Onsager's bound for 100 line charges in a round harmonic trap

100 classical line charges (or point vortices) move in a plane: 10 of kind A (charge q = 3, stiffness s = 1), 20 of kind B (charge q = 1, stiffness s = 3), 40 of kind C (charge q = 1, stiffness s = 6) and 30 of kind D (charge q = 2, stiffness s = 8). A pair at distance r has the energy −qq′ ln r, and the trap gives each particle qsρ²/2, where ρ is its distance from the centre. Enclose the lowest energy E₀.

Bounds are rounded outwards (lower ones down, upper ones up). Percentage gaps come from the printed bounds.

Onsager's idea is to smear each charge over a disc of radius a. By Newton's theorem that can only lower the repulsions, and it adds the self-energy q²(1/8 − ½ ln a). The result is a charged fluid, whose energy is convex in its density, so it can't lie below the fluid's equilibrium.

The fluid. A layer that encloses the charge y balances at ρ² = y/s, and adds (y/2)(1 − ln(y/s)) per unit charge, whose integral is y²(3/8 − ¼ ln(y/s)). Stiffer kinds lie inside, with empty gaps between them.
kind | y | ρ | energy
D | 0 to 60 | 0 to 2.739 | −463.4
C | 60 to 100 | 3.162 to 4.082 | −2561.2
B | 100 to 120 | 5.774 to 6.325 | −2863.6
A | 120 to 150 | 10.954 to 12.247 | −7912.4
The total is −13800.6.

Smearing also raises a particle's trap energy by (1/4)qsa². The two costs are least at a² = q/s, when the disc has the fluid's density, and then total q²(3/8 − ½ ln a). The table uses the unrounded a.
kind | a | cost each | cost in all
A | 1.7321 | 0.90312 | 9.0
B | 0.5774 | 0.64965 | 13.0
C | 0.4082 | 0.82294 | 32.9
D | 0.5 | 2.88629 | 86.6
Subtracting 141.5 gives E₀ ≥ −13942.1.

The best of 207 numerical descents gives −13942.1 ≤ E₀ ≤ −13918.0. Its particles lie at these ρ:
kind | fluid | crystal | 2a | median distance to the nearest particle of any kind
A | 10.95–12.25 | 10 at 11.55 | 3.46 | 5.67
B | 5.77–6.32 | 20 at 6.04 | 1.15 | 1.88
C | 3.16–4.08 | 20 at 3.45–3.52, 20 at 3.79–3.81 | 0.82 | 0.66
D | 0.00–2.74 | 4 at 0.61–0.63, 10 at 1.40–1.52, 16 at 2.29–2.37 | 1.00 | 0.88

Overlapping discs account for 0.9% of the gap (uncertified, from unrounded values): 40 CC pairs within 0.82, the closest at 0.65 (0.6%) and 54 DD pairs within 1.00, the closest at 0.85 (0.3%). The rest is the smeared crystal's energy above the fluid's. Relative to Σq² = 270, the gap is 8.9%. Other shapes, each at its best size, do no better:
smearing | lower bound | gap
hollow rings | −13955.2 | 14%
Gaussian clouds | −13947.3 | 11%
discs of one radius, 0.577 | −13976.0 | 21%